Li²⁺ in a narrow cone: Temple and Lehmann bounds

In atomic units, H = −½∇² − 3/r acts in the 3D continuum region r < 3, cos θ > √(3/5), with ψ = 0 at r = 3 and ψ = 0 on the cone. Enclose E, the second level with the angular factor 5cos³θ − 3cos θ. Levels are counted within that sector.

Bounds, including intermediate ones, are rounded outwards (lower ones down, upper ones up). Gaps and percentages come from the printed numbers.

If E < ρ ≤ E₃, the third level, then (H − E)(H − ρ) ≥ 0. That gives Temple's E ≥ ⟨H⟩ − variance/(ρ − ⟨H⟩) whenever ⟨H⟩ < ρ. Removing the wall at r = 3 lowers every level, to the Coulomb level n = 3 + 3 = 6, so E₃ ≥ −3²/(2·6²) = −0.1250. A share 0.16 of the kinetic energy holds −3/r above its level n = 4, −(9/32)/0.16. The other 0.84 sees the empty cavity, whose third level exceeds 10.42, so E₃ ≥ 0.84·10.42 − (9/32)/0.16 ≥ 6.994. The tangent 3/r ≤ (13/8)/r² + 18/13 turns the empty cavity's Bessel order 7/2 into 3. That function's third positive zero exceeds 13.015, so E₃ ≥ 13.015²/18 − 18/13 ≥ 8.025. Rounding down, take ρ = 8.

The angular factor is an eigenfunction of the angular Laplacian with eigenvalue −12. Put r = 3x and write the radial function as r³ f(x). On 0 < x < 1,
  Hf = [−x f″ − 8f′ − 18f]/(18x).
The measure is x⁸ dx, and f needs f(1) = 0. The first three basis functions are
  f₁ = 1 − x,  Hf₁ = −(5/9)/x + 1
  f₂ = x − x²,  Hf₂ = −(4/9)/x + x
  f₃ = x² − x³,  Hf₃ = −1 + (2/3)x + x²
i, j | ⟨fᵢ, fⱼ⟩ | ⟨fᵢ, Hfⱼ⟩ | ⟨Hfᵢ, Hfⱼ⟩
1, 1 | 1/495 | 11/3240 | 37/2268
1, 2 | 1/660 | 13/4455 | 17/945
2, 2 | 1/858 | 47/17820 | 127/6237
1, 3 | 1/858 | 1/396 | 2053/106920
2, 3 | 1/1092 | 61/25740 | 1183/53460
3, 3 | 1/1365 | 79/36036 | 157/6435

The 2×2 secular equation 54ε² − 406ε + 403 = 0 has roots 1.1769 and 6.3418 (rounded up), so E ≤ 6.3418. Lehmann's vector, which maximizes the Temple bound, is near
  f = 3f₁ − 2f₂ = 3 − 5x + 2x²,
  Hf = −(7/9)/x + 3 − 2x,
with ⟨H⟩ = 2821/2160 ≈ 1.306 and variance 0.9545. Subtracting 0.9545/6.694 ≈ 0.143 gives E ≥ 1.163.
The 3×3 secular equation 648ε³ − 12597ε² + 52052ε − 44408 = 0 has roots 1.1587, 4.2005 and 14.081 (rounded up), so E ≤ 4.2005. Lehmann's vector is near
  f = 18f₁ − 43f₂ + 24f₃ = 18 − 61x + 67x² − 24x³,
  Hf = (82/9)/x − 6 − 27x + 24x²,
with ⟨H⟩ = 20627/4806 ≈ 4.2919 and variance 0.9834. Subtracting 0.9834/3.708 ≈ 0.2652 gives E ≥ 4.026.

More polynomials close the gap, which is given relative to Δ = E₃ − E ≈ 4.15:
functions | Ritz upper | Temple with Ritz's vector | Lehmann lower | gap/Δ | seconds
2 | 6.4 | −26.1 | 1.1 | 1.3 | 0.002
3 | 4.21 | 3.31 | 4.03 | 0.043 | 0.003
4 | 4.141 | 4.092 | 4.119 | 0.0053 | 0.004
5 | 4.1340 | 4.1111 | 4.1297 | 0.0010 | 0.006
7 | 4.132983 | 4.132869 | 4.132949 | 8.2e-6 | 0.008
9 | 4.132980123 | 4.132979927 | 4.132980064 | 1.4e-8 | 0.01

The lower bound that each floor gives, with three functions (the last is min Hψ/ψ for a polynomial with two nodes):
floor | ρ | Lehmann
free atom | −0.125 | no bound
shared kinetic energy | 6.994 | 3.939
inverse-square tangent | 8.025 | 4.032
local energy | 8.28 | 4.048
At ρ = 8, raising the lower bound from 4.03 to 4.132980064 closes 57% of the 3-function gap.

Local-energy bounds on the same level as the outer wall moves:
outer wall's r | lower | upper
2.1 | 9.6114 | 9.6115
2.7 | 5.3407 | 5.3408
3 | 4.1329 | 4.1330
3.9 | 2.1001 | 2.1002